Delsarte–Yudin bounds for 26 quaternionic lines on ℍP³ with the image-screened repulsion 1/r − 1/√(r² + 0.16)

N = 26 lines in quaternionic 4-space act as classical particles. Unit vectors x and y have the distance r = √(1 − |⟨x,y⟩|²). The energy E sums 1/r − 1/√(r² + 0.16) over all 325 pairs, and E₀ is its minimum.

Bounds are rounded outwards (lower ones down, upper ones up). Gaps come from the printed bounds.

Write 1/r − 1/√(r² + 0.16) as f(t), with t = |⟨x,y⟩|². The zonal polynomials of ℍP³ are P₁ = (4t − 1)/3, P₂ = (15t² − 9t + 1)/7, P₃ = (55t³ − 55t² + 15t − 1)/14, P₄ = (1001t⁴ − 1430t³ + 660t² − 110t + 5)/126, … By the addition theorem, each structure factor S_k = 1 + (1/13) Σ_pairs P_k(t) is a sum of squares. For h = Σ c_k P_k,
E = 338 c₀ − 13 h(1) + Σ_pairs (f − h) + 13 Σ_(k≥1) c_k S_k,
so E₀ ≥ 338 c₀ − 13 h(1) if h ≤ f and c₁, c₂, … ≥ 0.

Where should h touch f? The uniform moments are ⟨t^j⟩ = 1/4, 1/12, … If S₁ to S_m vanished, a particle's 25 partners would have Σ t^j = 26⟨t^j⟩ − 1 = 11/2, 7/6, … up to j = m. Rule m, the Gauss or Radau quadrature for these sums, puts w partners at each root t of a polynomial. As f's derivatives are nonnegative, its Hermite interpolant there is an h ≤ f. Each has c_k ≥ 0, and proves E₀ ≥ 13 Σ w f. The last column is the rule's own 1 + Σ w P_(m+1)(t), which no real configuration can make negative. All entries are calculated from the unrounded t and w.
m | polynomial | t (w) | f(t) | lower bound | S_(m+1)
1 | 50t − 11 | 0.220 (25) | 0.1009 | 32.7781 | 0.093
At m = 2 the rule needs w = −0.93 at t = 0. Rule 1 has S₃ = 1.4, S₄ = 0.97, S₅ = 0.93, S₆ = 1.0, S₇ = 0.99, and nothing negative up to k = 12, so by duality those degrees add nothing.

The tangent at t = 0.22 is, to 7 decimals,
h = 0.1008558 + 0.1771903(t − 0.22)
= 0.0618739 + 0.1771903t
= 0.1061715 + 0.1328927 P₁.
Here f − h = (t − 0.22)² f⁽²⁾(ξ)/2 ≥ 0, h(1) = 0.2390642 and E₀ ≥ 32.778.

The best of 1000 numerical descents has, numerically, 26 inequivalent sites, with t from 0.197 to 0.250. Its verified energy gives 32.7781 ≤ E₀ ≤ 32.7892. Random positions average 37.347, so the correlation energy (the amount that the upper bound saves) is 4.558. Relative to the correlation energy, the gap is 0.24% at degree 1.

Of the remaining gap of 0.0111, Σ (f − h) supplies 85.4% (all shares are uncertified, and from unrounded values). Here the trial's pairs are assigned to the relaxed optimum's nearest shell in t:
r | partners, relaxed | partners, trial | share of gap
0.883 | 25.0 | 25 | 85.4%
The S_k supply 14.6%. Forbidding P_k at degree 1 adds the last column to the relative gap. A 0 means zero within the solvers' tolerance.
k | c_k | relaxed S_k | trial S_k | share of gap | loss
1 | 0.133 | 0 | 0.00093 | 14.6% | 209%

No slack term can exceed the gap, so a ground state has every r ≥ 0.77 (by interval bounds on the last f − h; the trial's least is 0.866) and S₁ ≤ 0.0111/(13c₁) ≤ 0.0065.